How much frustration a ferromagnet on a bond-depleted face-centred cubic lattice survives, J = (−1, −1, J₃)

Spins 1/2 sit on an infinite face-centred cubic lattice with 1/3 of its bonds removed. Its 3D cell has two sites (A1, A2), and A2(−1,1,0) is A2 shifted by (−1,1,0) cells. Each cell's eight bonds form three symmetry classes:
class 1, J₁ = −1: A1–A2, A1–A2(−1,1,0), A1–A2(1,0,1), A1–A2(0,1,1) (making sheets)
class 2, J₂ = −1: A1–A1(1,0,0), A2–A2(0,1,0) (making chains)
class 3, J₃ > 0: A1–A1(1,−1,0), A2–A2(1,−1,0) (making chains)
H = Σ J Sᵢ·Sⱼ counts each bond once, with ħ = 1. Bound J₃*, the largest J₃ at which the fully polarized state is a ground state.

Bounds are rounded outwards (lower ones down, upper ones up), and a tiny safety margin can shift even round values. Gaps and percentages come from the printed bounds.

Let p₁, p₂, p₃ average the singlet projector Π = 1/4 − S·S by class. A cell's energy exceeds the polarized state's by 4p₁ + 2p₂ − 2J₃p₃. Three spins obey aΠ₁₂ + bΠ₂₃ ≥ Π₁₃/(1/a + 1/b) for a, b > 0, like conductances in series. The path A1–A2(1,0,1)–A1(1,−1,0) spans a class-3 bond. Sharing each ferromagnetic coupling among that path's symmetry copies gives 1 to each of its two class-1 bonds. So J₃* ≥ 1/(2 × 1) = 1/2.

To test magnons of long wavelength, tilt the spins by small angles proportional to u = 0, −1 on A1, A2, growing by −1, 1 and 1 per cell along the axes. A bond's Π is then proportional to (Δu)², and by class Σ(Δu)² is 4 × 1² = 4, 2 × 1² = 2 and 2 × 2² = 8. So J₃* ≤ (4 + 2)/8 = 3/4 = 0.75.

A search for compact bound states of two, three or four magnons found none that beats one magnon.

Spread the coefficients of 4p₁ + 2p₂ − 2J₃p₃ over a cluster to make an operator W, perhaps with added terms whose weights cancel over equivalent places. If W ≥ 0, then summing its symmetry copies shows that no state lies below the polarized one, so J₃* ≥ J₃. Here are six of 50 clusters tried with tuned weights, each the best trade-off of bound and simplicity in its size range, except V, picked as a weaker contrast:
I, a square with two of its 20 neighbours: A1, A2, A2(0,1,0), A1(1,0,0), A1(0,1,0), A2(−1,1,0)
II, a square with four of its 20 neighbours: A1, A2, A2(0,1,0), A1(1,0,0), A2(1,0,0), A1(1,−1,0), A2(1,−1,0), A1(2,−1,0)
III, a square with six of its 20 neighbours: A1, A2, A2(0,1,0), A1(1,0,0), A1(0,1,0), A2(−1,1,0), A1(−1,1,0), A2(−1,2,0), A2(1,0,0), A1(1,−1,0)
IV, a square with eight of its 20 neighbours: A1, A2, A2(0,1,0), A1(1,0,0), A1(0,1,0), A2(−1,1,0), A1(−1,1,0), A2(−1,2,0), A2(1,0,0), A1(1,−1,0), A2(1,−1,0), A1(2,−1,0)
V, A1 with its eight neighbours and four further sites: A1, A1(1,−1,0), A1(−1,1,0), A2(−1,1,0), A2(1,0,1), A2, A2(0,1,1), A1(1,0,0), A1(−1,0,0), A1(0,1,0), A1(0,−1,0), A2(0,1,0), A2(0,0,1)
VI, a square with ten of its 20 neighbours: A1, A2, A2(0,1,0), A1(1,0,0), A1(0,1,0), A2(−1,1,0), A1(−1,1,0), A2(−1,2,0), A2(1,0,0), A1(1,−1,0), A2(1,−1,0), A1(2,−1,0), A1(0,−1,−1), A2(2,0,1)
The table has the best J₃ at which a search by Newton's method certified each, to 0.001, with the number of free weights in brackets.
cluster | sites | equal weights | tuned weights | added pair terms | added four-site terms | gap relative to 0.750 | seconds
I | 6 | 0.499 | 0.499 (1) | 0.539 (2) | none free | 28% | 0.2
II | 8 | 0.481 | 0.561 (4) | 0.592 (6) | 0.592 (9) | 21% | 0.6
III | 10 | 0.541 | 0.613 (6) | 0.659 (12) | 0.671 (42) | 11% | 3
IV | 12 | 0.560 | 0.648 (9) | 0.683 (20) | not run | 8.9% | 5
V | 13 | 0.569 | 0.630 (9) | 0.661 (20) | not run | 12% | 12
VI | 14 | 0.425 | 0.649 (11) | 0.687 (26) | not run | 8.4% | 21

At J₃ = 0.64, number the sites of IV from 1 to 12 and share out these weights evenly:
Π, class 1, total 4: 1.16 over 1–2, 3–4; 1.07 over 1–6, 3–5; 1.07 over 2–10, 4–9; 0.35 over 5–8, 6–7; 0.35 over 9–12, 10–11
Π, class 2, total 2: 1.08 over 1–4, 2–3; 0.46 over 5–7, 6–8; 0.46 over 9–11, 10–12
Π, class 3, total −1.28: −0.27 over 1–7, 3–8; −0.37 over 1–10, 3–9; −0.37 over 2–6, 4–5; −0.27 over 2–11, 4–12
Interval Cholesky factorization proves W ≥ 0.0057 outside the polarized multiplet, where it vanishes, so J₃* ≥ 0.64. The table's 0.648 comes from a separate certificate at that J₃, with the weights tuned to seven decimals.

The best lower bound is the table's entry for VI with added pair terms, whose certificate isn't printed. So 0.687 ≤ J₃* ≤ 0.750. Cluster VI closes 75% of the distance from 0.5 to 0.750. No state tried beats the single magnon's 0.750, but the bounds leave room for one.